A lower bound from overlapping impurity models for a 12-site piece of the triangular lattice in the Hubbard model

The sites, with one orbital each, lie on a triangular grid:

 1   2           3
   4   5   6   7   8
     9  10  11
              12

The 19 nearest-neighbour bonds are 1–2, 4–5–6–7–8, 9–10–11–12, 1–4, 2–4, 2–5, 3–7, 3–8, 4–9, 5–9, 5–10, 6–10, 6–11 and 7–11. The Hamiltonian is H = −t Σ hᵢⱼ + U Σ nᵢ↑nᵢ↓, where hᵢⱼ = Σσ (c†ᵢσ cⱼσ + h.c.) hops along a bond. Here t = 1 and U = 6, so energies are in units of t.

We bound E₀, the lowest energy of this finite lattice model with 12 electrons, by writing H as small impurity models plus free electrons.

Bounds are rounded outwards (lower ones down, upper ones up). Gaps and their percentages come from the printed numbers.

The one-electron levels are −3.666, −2.619, −1.679, −0.869, −0.200, 0.448, 0.703, 1, 1.191, 1.552, 2.019 and 2.119, so 12 free electrons close a shell below a gap of 0.255. The best determinant found, with Sᶻ = 1, gives −4.529 and a Lanczos vector of spin 0 over 853,776 determinants gives E₀ ≤ −5.847. The difference, 1.318, serves as the correlation energy.

Let P be the spin-summed density matrix of free electrons at a temperature τ. For τ = 2, the best of seven tried for single sites, the chemical potential is 0.07 and the occupations, each rounded from its full value, are 1.73, 1.59, 1.41, 1.23, 1.07, 0.91, 0.84, 0.77, 0.73, 0.65, 0.55 and 0.53. In P, site i is tied to just one other orbital, its bath fᵢ ∝ Σ Pᵢⱼcⱼ over j ≠ i. Since 6n↑n↓ = 3(n − 1)² + 3(n − 1), we take from H, for each site, the two-orbital piece 3(nᵢ − 1)² − vΣσ(c†ᵢσfᵢσ + h.c.) + a(nᵢ − 1) + b(Σσ f†ᵢσfᵢσ − 1), with fᵢ normalized. What remains has no interaction, and the lowest energies of all the parts add up to a lower bound, although the fᵢ overlap. A piece's lowest energy is taken over all electron numbers. Below, fᵢ is row i of 100P, rounded and without its smallest entries, for the first of the equivalent sites; v, a and b are tuned; and the slack is the piece's mean in the symmetry-averaged trial state less its bound.

sites | fᵢ ∝ | v | a | b | energy ≥ | slack
1 | 23c₂ + 22c₄ | 0.58 | −0.35 | −0.28 | −0.3964 | 0.136
2 | 23c₁ + 22c₄ + 21c₅ − 2c₉ − 2c₁₀ | 0.71 | −0.36 | −0.4 | −0.5656 | 0.132
3, 8 | 24c₈ + 23c₇ | 0.63 | −0.28 | −0.33 | −0.4591 | 0.104
4 | 22c₁ + 22c₂ + 22c₉ + 21c₅ − 2c₁₀ | 0.69 | −0.2 | −0.32 | −0.5388 | 0.173
5 | 21c₂ + 21c₄ + 21c₆ + 21c₉ + 21c₁₀ − 2c₁₁ | 0.76 | −0.23 | −0.46 | −0.6377 | 0.189
6 | 22c₇ + 22c₁₁ + 21c₅ + 21c₁₀ − 2c₉ | 0.81 | −0.42 | −0.51 | −0.7095 | 0.197
7 | 23c₃ + 23c₈ + 22c₆ + 22c₁₁ | 0.67 | −0.23 | −0.27 | −0.5115 | 0.224
9 | 22c₄ + 22c₁₀ + 21c₅ − 2c₂ − 2c₆ | 0.71 | −0.43 | −0.37 | −0.5657 | 0.179
10 | 22c₉ + 21c₅ + 21c₆ + 21c₁₁ − 2c₂ − 2c₄ | 0.69 | −0.29 | −0.39 | −0.5387 | 0.213
11 | 23c₁₂ + 22c₆ + 22c₇ + 21c₁₀ − 2c₅ | 0.82 | −0.1 | −0.12 | −0.7226 | 0.259
12 | 23c₁₁ | 0.48 | −0.54 | −0.2 | −0.2840 | 0.042

The 12 pieces add up to at least −6.3887. H's one-body matrix less theirs has eigenvalues e = 0.2658, 0.3029, 0.4449, 0.5111, 0.5388, 0.5416, 0.5423, 0.5470, 0.6804, 0.8774, 1.1670 and 1.2707, and the remainder is Σ e(n − 1) over those orbitals. With 12 electrons Σ e(n − 1) is at least −2.480, so E₀ ≥ −2.48 − 6.3887 = −8.8687. The 12 pieces' slacks add up to 1.952, which is 65% of the 3.0217 between this and the upper bound. The pieces take so much hopping that the gap at the Fermi level shrinks from 0.255 to almost nothing in the remainder.

With P unrounded, τ sets how far the baths reach. A piece can also be a bond with its baths (orthogonalized to it and each other), any one-body terms and tuned shares of U. Each bound is found and verified in about 0.3 s for sites and 2.1 s for bonds, and gaps are shares of the correlation energy.

τ | neighbours' share of Σ Pᵢⱼ², i ≠ j | E₀ ≥ from 12 sites | gap | E₀ ≥ from 19 bonds | gap
0.1 | 82% | −10.629 | 363% | −8.131 | 173%
0.2 | 85% | −10.111 | 324% | −8.097 | 171%
0.3 | 87% | −9.754 | 296% | −8.019 | 165%
0.5 | 92% | −9.304 | 262% | −7.818 | 150%
0.7 | 95% | −9.048 | 243% | −7.627 | 135%
1 | 97% | −8.813 | 225% | −7.420 | 119%
2 | 99.6% | −8.675 | 215% | −7.235 | 105%

Without baths, the bounds and gaps are −16.557 (813%) for sites, −14.144 (630%) for bonds and −9.663 (290%) for triples. At best, −7.235 ≤ E₀ ≤ −5.847. At other U, the best of those temperatures give:

U | best determinant | E₀ ≤ | τ | E₀ ≥ from sites | gap | τ | E₀ ≥ from bonds | gap
0.5 | −15.5816 | −15.6249 | 0.1 | −15.8949 | 624% | 0.1 | −15.7239 | 229%
1 | −14.011 | −14.188 | 0.5 | −14.867 | 384% | 0.1 | −14.454 | 150%
2 | −11.097 | −11.720 | 1 | −13.051 | 214% | 1 | −12.439 | 115%
4 | −6.540 | −8.014 | 2 | −10.438 | 164% | 1 | −9.345 | 90%
8 | −3.445 | −4.585 | 2 | −7.396 | 247% | 2 | −5.860 | 112%